Two-electron density-matrix bounds for mercaptophosphaethyne (HSCP), (4e, 4o)

The model geometry is planar Cs, with these bond lengths in Å: C–P 1.55; C–S 1.68; S–H 1.33. Angles: P–C–S 180°, H–S–C 100°. H is the Coulomb Hamiltonian of 4 electrons in the 4 natural orbitals of a ¹A′ CASSCF/cc-pVDZ solution, with 17 inner orbitals (14 a′, 3 a″) kept full. This finite model is defined by its integrals in double precision, and its lower bounds say nothing about the continuum.

Orbitals (Cs labels; main atomic weights):
1 (a″): π(C–P); P 3p 54%, C 2p 45%
2 (a′): in-plane π(C–P); C 2p 52%, P 3p 46%
3 (a′): in-plane π*(C–P); P 3p 53%, C 2p 45%
4 (a″): π*(C–P); C 2p 50%, P 3p 45%

The determinant Φ with occupations |2200⟩ lies at −776.6596 hartree. E is H's lowest singlet eigenvalue, in millihartree (mEh) from there, and −E will be called the correlation energy. How closely does each positivity condition bound E, and what does it forbid?

Energy bounds are rounded outwards (lower ones down, upper ones up). The gaps and percentages that follow come from the printed numbers, and are rounded down where marked ≥.

⟨H⟩ is linear in the one- and two-electron density matrices (the moments), so its minimum under conditions that every state obeys is a lower bound, here certified in interval arithmetic. The minimizing moments are called the optimum. With annihilators a, occupations n = a†a and their total N, ⟨B†B⟩ ≥ 0 for any linear combination B of monomials aa (D), a†a† (Q) or a†a (G). For aaa (T1) or a†aa (T2), the three-electron terms cancel in ⟨B†B + BB†⟩ ≥ 0. The moments are spin-invariant, and obey the sum rules ⟨X(N − 4)⟩ = ⟨XS_z⟩ = 0 for X = 1 or a†a. So the 4 electrons form 3 singlet and 3 triplet pairs, as do the 4 holes. The 50 distinct moments fill blocks of these sizes.
operators | A′ | A″
D, Q, spin 0 | 6 | 4
D, Q, spin 1 | 2 | 4
G, spin 0 | 8 | 8
G, spin 1 | 8 | 8
T1, spin 1/2 | 10 | 10
T1, spin 3/2 | 2 | 2
T2, spin 1/2 | 32 | 32
T2, spin 3/2 | 12 | 12

H couples Φ by V = 178 mEh to a function with occupations |1111⟩ that lies Δ = 768 above it, so those two alone reach about Δ/2 − √(V² + Δ²/4) = −39. Full CI (12 ¹A′ functions) gives a state Ψ with the leading weights |2200⟩ 0.922, |1111⟩ 0.027, |2020⟩ 0.025, |0202⟩ 0.022, |0022⟩ 0.0028, |0220⟩ 0.00050 and occupations 1.922, 1.917, 0.083, 0.078. Ψ proves E ≤ −67.461 and is numerically exact, so a lower bound's gap to that is its own slack. Among cheaper upper bounds, CISD (9 functions) gives −64.0 and CISDT (11 functions) gives −64.2.

In the ladder, Pauli caps each spin orbital at one electron. An eigenvalue is the least value of a condition's mean square over B with coefficients of norm 1, and the last column has those below −10⁻⁵ of the next two conditions, at each optimum.
conditions | E ≥ | gap | gap over −E | seconds | eigenvalues
D | −276 | 208.539 | 309% | 0.01 | Q −0.76, G −1.8
D+Pauli | −276 | 208.539 | 309% | 0.01 | Q −0.76, G −1.8
DQ | −250.8 | 183.339 | 272% | 0.01 | G −0.64, T1 −0.30
DG | −71.00 | 3.539 | 5.2% | 0.01 | Q −0.028, T1 −0.018
DQG | −70.13 | 2.669 | 4.0% | 0.02 | T1 −0.0025, T2 −0.0045
DQG+T1 | −69.265 | 1.804 | 2.7% | 0.02 | T2 −0.0028
DQG+T2 | −68.253 | 0.792 | 1.2% | 0.04 | –
DQG+T1+T2 | −68.253 | 0.792 | 1.2% | 0.04 | –

The D+Pauli optimum violates Q, for example on orbital 1 [π(C–P)]. For B = a†₁↑a†₁↓, B†B = (1−n₁↑)(1−n₁↓) = 1 − n₁↑ − n₁↓ + n₁↑n₁↓ has the mean 0.026 in Ψ, but −0.707 in that optimum. In all, Q closes 12% of the D+Pauli gap. Imposing this inequality alone gives E ≥ −273, or 12% of the gain from Q.

The DQ optimum violates G, for example on orbitals 1 [π(C–P)], 2 [in-plane π(C–P)], 3 [in-plane π*(C–P)] and 4 [π*(C–P)]. Take B₁ = a†₄↑a₁↑, B₂ = a†₂↑a₃↑ and B₃ = a†₂↓a₃↓.
rounded mean of | Ψ | DQ
B₁†B₁ = n₁↑(1−n₄↑) = n₁↑ − n₁↑n₄↑ | 0.959 | 0.846
B₂†B₂ = (1−n₂↑)n₃↑ = n₃↑ − n₂↑n₃↑ | 0.040 | 0.153
B₃†B₃ = (1−n₂↓)n₃↓ = n₃↓ − n₂↓n₃↓ | 0.040 | 0.153
B₁†B₂ = a†₁↑a₄↑a†₂↑a₃↑ = −a†₁↑a†₂↑a₄↑a₃↑ | 0.058 | 0.360
B₁†B₃ = a†₁↑a₄↑a†₂↓a₃↓ = −a†₁↑a†₂↓a₄↑a₃↓ | 0.096 | 0.361
B₂†B₃ = a†₃↑a₂↑a†₂↓a₃↓ = −a†₂↓a†₃↑a₃↓a₂↑ | 0.011 | 0.000
For B = B₁ − B₂ − B₃, the last column gives ⟨B†B⟩ = 0.846 + 0.153 + 0.153 − 2×0.360 − 2×0.361 + 2×0.000 = −0.290, against 0.753 in Ψ. In all, G closes 99% of the DQ gap. Imposing this 3×3 block alone gives E ≥ −231.7, or 11% of the gain from G.

The DG optimum violates Q, for example on orbitals 1 [π(C–P)] and 4 [π*(C–P)]. Take B₁ = a†₄↑a†₄↓ and B₂ = a†₁↑a†₁↓.
rounded mean of | Ψ | DG
B₁†B₁ = (1−n₄↑)(1−n₄↓) = 1 − n₄↑ − n₄↓ + n₄↑n₄↓ | 0.947 | 0.946
B₂†B₂ = (1−n₁↑)(1−n₁↓) = 1 − n₁↑ − n₁↓ + n₁↑n₁↓ | 0.026 | 0.026
B₁†B₂ = a₄↓a₄↑a†₁↑a†₁↓ = a†₁↑a†₁↓a₄↓a₄↑ | −0.151 | −0.167
In the last column the cross term's size exceeds the Cauchy–Schwarz limit √(0.946×0.026) = 0.157. For B = B₁ + 5B₂, ⟨B†B⟩ = 0.946 + 25×0.026 − 10×0.167 = −0.074, against 0.087 in Ψ. In all, Q closes 25% of the DG gap. Imposing this 2×2 block alone gives E ≥ −70.87, or 15% of the gain from Q. All of Q on these 2 orbitals gives E ≥ −70.85, or 17% of that gain.

The DQG optimum violates T1, for example on orbitals 1 [π(C–P)], 2 [in-plane π(C–P)] and 4 [π*(C–P)]. Take B₁ = a₄↓a₂↑a₁↑ and B₂ = a₄↑a₂↓a₁↑ (braces are anticommutators).
rounded mean of | Ψ | DQG
{B₁†, B₁} = n₁↑n₂↑n₄↓ + (1−n₁↑)(1−n₂↑)(1−n₄↓) = 1 − n₁↑ − n₂↑ − n₄↓ + n₁↑n₂↑ + n₁↑n₄↓ + n₂↑n₄↓ | 0.0065 | 0.0058
{B₂†, B₂} = n₁↑n₂↓n₄↑ + (1−n₁↑)(1−n₂↓)(1−n₄↑) | 0.0028 | 0.0033
{B₁†, B₂} = [n₁↑ + (1−n₁↑)]a†₂↑a†₄↓a₄↑a₂↓ = a†₂↑a†₄↓a₄↑a₂↓ | 0.0043 | 0.0060
For B = B₁ − B₂, the last column gives ⟨B†B + BB†⟩ = 0.0058 + 0.0033 − 2×0.0060 = −0.0029, against 0.0007 in Ψ. In all, T1 closes 32% of the DQG gap. Imposing this 2×2 block alone gives E ≥ −70.07, or 6.9% of the gain from T1. All of T1 on these 3 orbitals gives E ≥ −69.99, or 16% of that gain.

T2 closes 70% of the DQG gap. Its eigenvalue −0.0045 at that optimum belongs to B = 0.39 a†₁↓a₄↓a₂↑ + 0.37 a†₁↓a₃↓a₁↑ + 0.34 a†₂↓a₃↓a₂↑ − 0.30 n₃↓a₃↑ + 0.27 n₃↑a₂↑ + …

T2 closes 56% of the DQG+T1 gap. Its eigenvalue −0.0028 at that optimum belongs to B = 0.59 n₃↑a₂↑ + 0.39 n₃↓a₂↑ − 0.33 a†₄↑a₃↑a₁↑ − 0.23 a†₂↓a₃↓a₃↑ + 0.23 n₄↓a₂↑ + …

The optima's moments, here and above, are uncertified. In this selection, n with no arrow counts both spins, and S is an orbital's spin.
rounded mean of | Ψ | DQG+T1+T2 | DQG+T1 | DQG | DQ
n₁ | 1.922 | 1.919 | 1.917 | 1.914 | 1.692
n₂ | 1.917 | 1.914 | 1.913 | 1.909 | 1.693
n₃ | 0.083 | 0.086 | 0.087 | 0.091 | 0.307
n₄ | 0.078 | 0.081 | 0.083 | 0.086 | 0.308
a†₃↑a†₃↓a₂↓a₂↑ | −0.159 | −0.160 | −0.161 | −0.169 | −0.359
a†₄↑a†₄↓a₁↓a₁↑ | −0.151 | −0.153 | −0.154 | −0.161 | −0.358
a†₃↑a†₃↓a₁↓a₁↑ | −0.023 | −0.021 | −0.021 | −0.017 | 0.003
S₂·S₃ | −0.016 | −0.016 | −0.020 | −0.018 | 0.000
S₁·S₄ | −0.016 | −0.016 | −0.020 | −0.018 | −0.003

So −68.253 ≤ E ≤ −67.461. CISD provably holds at least 64.0/70.13 ≥ 91.2% of the correlation energy by DQG, and 64.0/68.253 ≥ 93.7% by DQG+T1+T2.